Band bottom of a centred rectangular array of quantum dots with plane group c2mm

A particle in the infinite continuum has H = −∇²/(4π²) + V. The cell is spanned by perpendicular vectors of lengths 1 and 0.8, with the extra translation (1/2, 1/2). With centres in fractional coordinates, V = −2.5 in a disc of radius 0.08 centred at (0, 0); V = −2.5 in discs of radius 0.05 centred at (0.15, 0.35), (0.15, 0.65), (0.35, 0.15) and (0.35, 0.85); and V = 0 elsewhere. Bound its least energy E₀.

Bounds are rounded outwards (lower ones down, upper ones up), and each term in a sum's upper bound is rounded up. Percentage widths come from the printed numbers.

The discs fill f = 2×π×0.08²/0.8 ≈ 0.050265 and 8×π×0.05²/0.8 ≈ 0.07854 of the cell. So ⟨V⟩ ≈ −0.322013, its variance is σ² ≈ 0.7013, and −2.5 ≤ E₀ ≤ −0.3220. Wave vectors are listed in the reciprocal basis, so exp(2πi G·r) is periodic for integers G = (h, j) with h + j even, and |G|² = h² + 1.5625j². The ground state is periodic, and every wave but the constant has kinetic energy t = |G|² ≥ 2.5625. Temple's bound is ⟨V⟩ − σ²/(2.5625 − 2.5 − ⟨V⟩) ≥ −2.15. Capping all those t at 2.5625 lowers H to 2.5625 + V minus 2.5625 times the projector on the constant. So E is a lower bound if 2.5625 + V − E is positive, with harmonic mean at least 2.5625. At E = −0.8777 that mean is 1/(0.050265/0.9402 + 0.07854/0.9402 + 0.871195/3.4402) ≈ 2.56254.

The Fourier coefficients are V(G) = Σ V f F S, where F = 2J₁(x)/x at x = 2π|G| × radius, and S is the mean of exp(−2πi G·r) over the centres. Let w sum |V(G)|² over a set of equivalent G, so that by Parseval the w total σ². Off the constant, H ≥ t − 2.5, so by the Schur complement any E below 0.0625 with Σ w/(t − 2.5 − E) ≤ ⟨V⟩ − E is a lower bound. Try E = −0.3968, with F and w calculated from unrounded values:

G | count | t | x | F | S | w | w/(t − 2.1032) ≤
(1, 1) | 4 | 2.5625 | 0.80, 0.50 | 0.921, 0.969 | 1, −0.345 | 0.01002 | 0.02182
(2, 0) | 2 | 4 | 1.01, 0.63 | 0.879, 0.951 | 1, −0.309 | 0.005557 | 0.00293
(0, 2) | 2 | 6.25 | 1.26, 0.79 | 0.815, 0.925 | 1, −0.309 | 0.00429 | 0.00104
(2, 2) | 4 | 10.25 | 1.61, 1.01 | 0.709, 0.879 | 1, 0.095 | 0.04462 | 0.00548
(3, 1) | 4 | 10.5625 | 1.63, 1.02 | 0.702, 0.875 | 1, 0.559 | 0.13575 | 0.01605
(1, 3) | 4 | 15.0625 | 1.95, 1.22 | 0.594, 0.825 | 1, 0.559 | 0.1092 | 0.00843
(4, 0) | 2 | 16 | 2.01, 1.26 | 0.573, 0.815 | 1, −0.809 | 0.00661 | 0.00048
(4, 2) | 4 | 22.25 | 2.37, 1.48 | 0.444, 0.749 | 1, 0.25 | 0.0343 | 0.00171

The remaining 0.351, or 50% of σ², has t ≥ 23.0625 and adds at most 0.01675. The total, 0.07469, is under ⟨V⟩ − E ≥ 0.07478, so E₀ ≥ −0.3968, which beats −0.8777.

Now keep all waves below t = Λ, and write [g] for a function's matrix in them. Schur's bound subtracts ([V²] − [V]²)/(Λ − 2.5 − E) from [V]. Capping the kinetic energy at Λ replaces [V] by [1/(Λ + V − E)]⁻¹ − Λ + E, since a positive g is at least [1/g]⁻¹. Either way, E is a lower bound if t plus that matrix has no eigenvalue below E.

waves | Λ | Ritz (upper) | Schur | capped | width/(⟨V⟩ − E₀) | time
1 | 2.56 | −0.32 | −0.99 | −0.88 | 1244% | 3 ms
9 | 10.25 | −0.329 | −0.416 | −0.412 | 184% | 3 ms
23 | 22.25 | −0.358 | −0.381 | −0.379 | 47% | 4 ms
67 | 56.25 | −0.3653 | −0.3698 | −0.3697 | 9.8% | 9 ms
199 | 160 | −0.36684 | −0.36763 | −0.36762 | 1.7% | 46 ms
593 | 478 | −0.36702 | −0.36719 | −0.36719 | 0.38% | 0.6 s

So −0.36719 ≤ E₀ ≤ −0.36702. The table's percentages take ⟨V⟩ − E₀ as 0.045007. From 67 waves on, the width falls about as Λ^−1.5. The Ritz state has kinetic energy 0.053, and 8.3% and 8.5% of its weight in the two sets of discs, which fill 5.0% and 7.9%.

Second-order perturbation theory has Σw/t ≈ 0.00391 + 0.00139 + 0.00069 + 0.00435 + 0.01285 + 0.00725 + 0.00041 + 0.00154, plus at most 0.01522. Its energy, in [−0.3697, −0.3544], isn't placed on either side of E₀ by these bounds.

At other strengths:

V scaled by | ⟨V⟩ | capped, one wave | E₀ from 199 waves
−1 | 0.3220 | 0.1686 | [0.28781, 0.28843]
0.25 | −0.0805 | −0.1012 | [−0.08303, −0.08298]
1 | −0.3220 | −0.8777 | [−0.36762, −0.36684]
4 | −1.2881 | −7.8576 | [−2.778, −2.758]